Temple's inequality by Wick ordering in two dimensions

(a) A particle in two dimensions has H = −∇² + V with V = 2x²y² + 2y⁴ + 2x²y + x² (ħ²/2m = 1). E₀ is its lowest energy. Enclose E₀ from the mean and variance of H in a Gaussian.
(b) As in (a), with V = 2x²y² + 2y⁴ + 2x²y + x² + y².
(c) As in (a), with V = 2x²y² + 2y⁴ + 2x²y + x² + 4y².

Bounds are rounded outwards (lower ones down, upper ones up), and energy variances are rounded up. Gaps and percentages come from the rounded numbers as printed.

(a) The ground state is unchanged by every reversal of coordinates that keeps V; let E₁ be the next such level. With V₀ = 4x²/9 + 16y²/9,
  V − V₀ = 2(y² − 4/9)² + 2(xy + x/2)² + x²/18 − 32/81
V₀'s first such excited state is the one that grows as x² times its Gaussian, at 2/3 + 4/3 + 4/3 + 4/3 = 14/3, so E₁ ≥ 14/3 − 32/81 > 21/5 = ρ. If E₁ ≥ ρ, then (H − E₀)(H − ρ) ≥ 0, so a state of mean energy η < ρ and variance σ² gives Temple's bounds η − σ²/(ρ − η) ≤ E₀ ≤ η.

If a Gaussian φ² gives x the variance α, the Wick powers :x²: = x² − α, :x³: = x³ − 3αx and :x⁴: = x⁴ − 6αx² + 3α² are orthogonal, with ⟨(:xⁿ:)²⟩ = n!αⁿ. Mixed powers are their products. In them, the constant term of Hφ/φ is η and the rest gives σ².

Take φ = e^(−x²/2 − y²), with variances (1/2, 1/4). Then
  Hφ/φ = 2x²y² + 2y⁴ + 2x²y − 4y² + 3
    = 2:x²y²: + 2:y⁴: + 2:x²y: + (1/2):x²: + :y: + 21/8
  σ² = 2²(1/16) + 2²(3/32) + 2²(1/8) + (1/2)²(1/2) + (1/4) ≤ 1.5
with 33% of that from :x²y:. So η = 21/8 and E₀ ≥ 21/8 − 1.5/(21/5 − 21/8) = 281/168 > 1.67.

Take φ = e^(−3x²/4 − y²), with variances (1/3, 1/4). Then
  Hφ/φ = 2x²y² + 2y⁴ + 2x²y − 5x²/4 − 4y² + 7/2
    = 2:x²y²: + 2:y⁴: + 2:x²y: − (3/4):x²: − (1/3):y²: + (2/3):y: + 21/8
  σ² = 2²(1/36) + 2²(3/32) + 2²(1/18) + (3/4)²(2/9) + (1/3)²(1/8) + (2/3)²(1/4) ≤ 0.959
with 39% of that from :y⁴:. So η = 21/8 and E₀ ≥ 21/8 − 0.959/(21/5 − 21/8) = 3629/1800 > 2.01.

So 2.01 ≤ E₀ ≤ 2.63, a gap of 25% of the zero-point energy. Numerically (uncertified) E₀ ≈ 2.495. On the same scale the lower bounds 1.67 and 2.01 miss it by 33% and 19%, and the upper bounds 2.63 and 2.63 by 5.4% and 5.4%.

(b) With V₀ = 4x²/9 + 25y²/9,
  V − V₀ = 2(y² − 4/9)² + 2(xy + x/2)² + x²/18 − 32/81
V₀'s first such excited state is the one that grows as x² times its Gaussian, at 2/3 + 5/3 + 4/3 + 4/3 = 5, so E₁ ≥ 5 − 32/81 > 23/5 = ρ.

Take φ = e^(−x² − y²), with variances (1/4, 1/4). Then
  Hφ/φ = 2x²y² + 2y⁴ + 2x²y − 3x² − 3y² + 4
    = 2:x²y²: + 2:y⁴: + 2:x²y: − (5/2):x²: + (1/2):y²: + (1/2):y: + 3
  σ² = 2²(1/64) + 2²(3/32) + 2²(1/32) + (5/2)²(1/8) + (1/2)²(1/8) + (1/2)²(1/4) ≤ 1.44
with 54% of that from :x²:. So η = 3 and E₀ ≥ 3 − 1.44/(23/5 − 3) = 21/10 = 2.1.

Take φ = e^(−3x²/4 − 9y²/8), with variances (1/3, 2/9). Then
  Hφ/φ = 2x²y² + 2y⁴ + 2x²y − 5x²/4 − 65y²/16 + 15/4
    = 2:x²y²: + 2:y⁴: + 2:x²y: − (29/36):x²: − (35/48):y²: + (2/3):y: + 23/8
  σ² = 2²(16/729) + 2²(128/2187) + 2²(4/81) + (29/36)²(2/9) + (35/48)²(8/81) + (2/3)²(2/9) ≤ 0.815
with 29% of that from :y⁴:. So η = 23/8 and E₀ ≥ 23/8 − 0.815/(23/5 − 23/8) = 6631/2760 > 2.40.

So 2.40 ≤ E₀ ≤ 2.88, a gap of 17% of the zero-point energy. Numerically (uncertified) E₀ ≈ 2.755. On the same scale the lower bounds 2.10 and 2.40 miss it by 24% and 13%, and the upper bounds 3.00 and 2.88 by 8.9% and 4.5%.

(c) With V₀ = 4x²/9 + 49y²/9,
  V − V₀ = 2(y² − 13/36)² + 2(xy + x/2)² + x²/18 − 169/648
V₀'s first such excited state is the one that grows as x² times its Gaussian, at 2/3 + 7/3 + 4/3 + 4/3 = 17/3, so E₁ ≥ 17/3 − 169/648 > 27/5 = ρ.

Take φ = e^(−x²/2 − 3y²/2), with variances (1/2, 1/6). Then
  Hφ/φ = 2x²y² + 2y⁴ + 2x²y − 5y² + 4
    = 2:x²y²: + 2:y⁴: + 2:x²y: + (1/3):x²: − 2:y²: + :y: + 7/2
  σ² = 2²(1/36) + 2²(1/54) + 2²(1/12) + (1/3)²(1/2) + 2²(1/18) + (1/6) ≤ 0.963
with 35% of that from :x²y:. So η = 7/2 and E₀ ≥ 7/2 − 0.963/(27/5 − 7/2) = 5687/1900 > 2.993.

Take φ = e^(−2x²/3 − 4y²/3), with variances (3/8, 3/16). Then
  Hφ/φ = 2x²y² + 2y⁴ + 2x²y − 7x²/9 − 28y²/9 + 4
    = 2:x²y²: + 2:y⁴: + 2:x²y: − (29/72):x²: − (1/9):y²: + (3/4):y: + 445/128
  σ² = 2²(81/4096) + 2²(243/8192) + 2²(27/512) + (29/72)²(9/32) + (1/9)²(9/128) + (3/4)²(3/16) ≤ 0.561
with 38% of that from :x²y:. So η = 445/128 and E₀ ≥ 445/128 − 0.561/(27/5 − 445/128) > 3.184.

So 3.184 ≤ E₀ ≤ 3.477, a gap of 8.6% of the zero-point energy. Numerically (uncertified) E₀ ≈ 3.4081. On the same scale the lower bounds 2.993 and 3.184 miss it by 12% and 6.6%, and the upper bounds 3.500 and 3.477 by 2.7% and 2.0%.